Band minimum with Rashba spin–orbit coupling and a Zeeman term, in a rectangular lattice with plane group p2mg

A spin-½ particle in the infinite plane has H = p² + 0.8 p₁σy − 0.8 p₂σx + 0.4 σz + V, where p₁ and p₂ are the components of −i∇ along ∇x and across it (on the side of ∇y), and

V = −0.3 C₁ − 0.1 C₂ − 0.2 C₃
C₁ = cos y
C₂ = sin x sin y
C₃ = sin x sin 2y

The coordinates are the phases bᵢ·r of the cell's reciprocal basis, so ∇² = ∂x² + 0.5∂y², with energies in units of ħ²b₁²/2m. Reciprocal vectors G = (h, j) have integer entries, and |G|² = h² + 0.5j². Bound its least energy E₁ over all Bloch vectors.

Bounds are rounded outwards (lower ones down, upper ones up), and squared distances are rounded up. Percentages come from the printed numbers.

Term by term V ≥ −(0.3×1 + 0.1×1 + 0.2×1) = −0.6, and subdividing the cell proves V ≥ v = −0.493. First bound E₀, the least energy of p² + V, whose eigenfunction is positive and so fully symmetric.

function | t = p² | mean square
f₁ = 1 | 0 | 1
f₂ = cos y | 0.5 | 1/2
f₃ = sin x sin y | 1.5 | 1/4
f₄ = cos 2y | 2 | 1/2
f₅ = sin x sin 2y | 3 | 1/4
f₆ = sin x sin 3y | 5.5 | 1/4

C₁f₁ = f₂
C₂f₁ = f₃
C₃f₁ = f₅
Vf₁ = −0.3 f₂ − 0.1 f₃ − 0.2 f₅
C₁f₂ = (1/2) f₁ + (1/2) f₄
C₂f₂ = (1/2) f₅
C₃f₂ = (1/2) f₃ + (1/2) f₆
Vf₂ = −0.15 f₁ − 0.1 f₃ − 0.15 f₄ − 0.05 f₅ − 0.1 f₆

Orthogonal to f₁ and f₂, p² + V ≥ t + v ≥ 1.5 − 0.493 = 1.007. So E = −0.089 is a lower bound if the Schur complement of p² + V − E on f₁ and f₂ is nonnegative. Each other function lowers that by at most the product of its couplings over t + v − E, which leaves [[a, b], [b, c]], with
a = 0.089 − 0.0025/1.096 − 0.01/2.596 ≥ 0.0828
c = 0.2945 − 0.0025/1.096 − 0.01125/1.596 − 0.000625/2.596 − 0.0025/5.096 ≥ 0.2844
|b| = |−0.15 − 0.0025/1.096 − 0.0025/2.596| ≤ 0.1533
As a > 0 and ac ≥ b², E₀ ≥ −0.089. From above, f₁ + u f₂ has energy (−0.3 u + 0.25 u²)/(1 + 0.5 u²), and u = 0.52 gives E₀ ≤ −0.077. More functions give −0.0867 ≤ E₀ ≤ −0.0866.

Without V the least energy is min [p² − √(0.64 p² + 0.16)] = −0.4, so E₁ ≥ −0.893. Multiplying the minimizing spinor plane wave by that eigenfunction gives E₁ ≤ E₀ − 0.4 ≤ −0.486. Completing squares, H = (p₁ + 0.4σy)² + (p₂ − 0.4σx)² − 0.32 + 0.4σz + V. A gauge field, even a matrix one, can't bring the kinetic energy below that of the spinor's modulus, so this diamagnetic inequality gives E₁ ≥ E₀ − 0.32 − 0.4 ≥ −0.807. Or give a share s of p² to the spin terms and the rest to V, and add the two parts' least energies. These rows include the best of s = 0.1, 0.2, …, 0.9:

s | spin part ≥ | lattice part ≥ | E₁ ≥
0.4 | −0.500 | −0.127 | −0.627
0.6 | −0.417 | −0.162 | −0.579
0.8 | −0.400 | −0.220 | −0.620

V's symmetries, with the spin turned to match and time reversed for each reflection, leave 1/4 of the zone, a quadrilateral with corners Γ = (0, 0), Y = (0, 1/2), X = (1/2, 0) and S = (1/2, 1/2). Keep 86 spinor waves, and use H ≥ p² − 0.8 |p| − 0.893 on the rest, with |p| ≥ |G| − max |k|, in a Schur complement at energy 0.4, to get a lower matrix. Cut the domain into cells, and let μ be the lower matrix's least eigenvalue at k, which is at most the lowest band there. For any point c, μ − |k − c|² is concave in k, so its least value at the corners bounds the whole cell. With rounded entries, eight triangles give E₁ ≥ −0.549:

corners | μ there | c | squared distance to c | least difference
Γ, (0, 1/4), (1/4, 1/4) | −0.530, −0.532, −0.512 | (0.08, 0.13) | 0.015, 0.014, 0.037 | −0.549
Γ, (1/4, 0), (1/4, 1/4) | −0.530, −0.512, −0.512 | (0.1, 0.1) | 0.015, 0.028, 0.034 | −0.546
(0, 1/4), Y, (1/8, 3/8) | −0.532, −0.534, −0.528 | (0.01, 0.38) | 0.009, 0.008, 0.014 | −0.542
(0, 1/4), (1/8, 3/8), (1/4, 1/4) | −0.532, −0.528, −0.512 | (0.08, 0.25) | 0.007, 0.010, 0.029 | −0.541
(1/4, 0), X, (1/4, 1/4) | −0.512, −0.438, −0.512 | (0.25, 0.12) | 0.008, 0.070, 0.009 | −0.521
(1/4, 1/4), Y, (1/4, 1/2) | −0.512, −0.534, −0.513 | (0.1, 0.4) | 0.034, 0.015, 0.028 | −0.549
(1/4, 1/4), (1/4, 1/2), S | −0.512, −0.513, −0.434 | (0.25, 0.38) | 0.009, 0.008, 0.070 | −0.521
(1/4, 1/4), X, S | −0.512, −0.438, −0.434 | (0.29, 0.24) | 0.002, 0.073, 0.078 | −0.514

Ritz's value at Y gives E₁ ≤ −0.533034. The slack is the distance to the best upper bound, as a share of E₀ − E₁ ≈ 0.446. Now bisect the worst cell repeatedly, each half keeping its parent's bound if that is better. Here the corner values and distances aren't rounded.

method | E₁ ≥ | slack | time
diamagnetic | −0.807 | 61% | –
sharing, s = 0.6 | −0.579 | 10% | –
two triangles | −0.586 | 12% | 14 ms
eight triangles | −0.548 | 3.4% | 0.1 s
30 triangles | −0.53393 | 0.20% | 0.5 s
120 triangles | −0.533038 | 0.00090% | 1.7 s

So −0.533038 ≤ E₁ ≤ −0.533034. At Γ the band is at least −0.5298, so the minimum isn't there. The spin terms gain between 1.11 and 1.12 times what they do without V. At other couplings:

spin–orbit terms times | E₀ − E₁ | without V | a near-best k
0.5 | [0.408, 0.409] | 0.400 | (0, 0)
1 | [0.446, 0.447] | 0.400 | (0, 0.50)
1.5 | [0.566, 0.567] | 0.471 | (0.38, 0.50)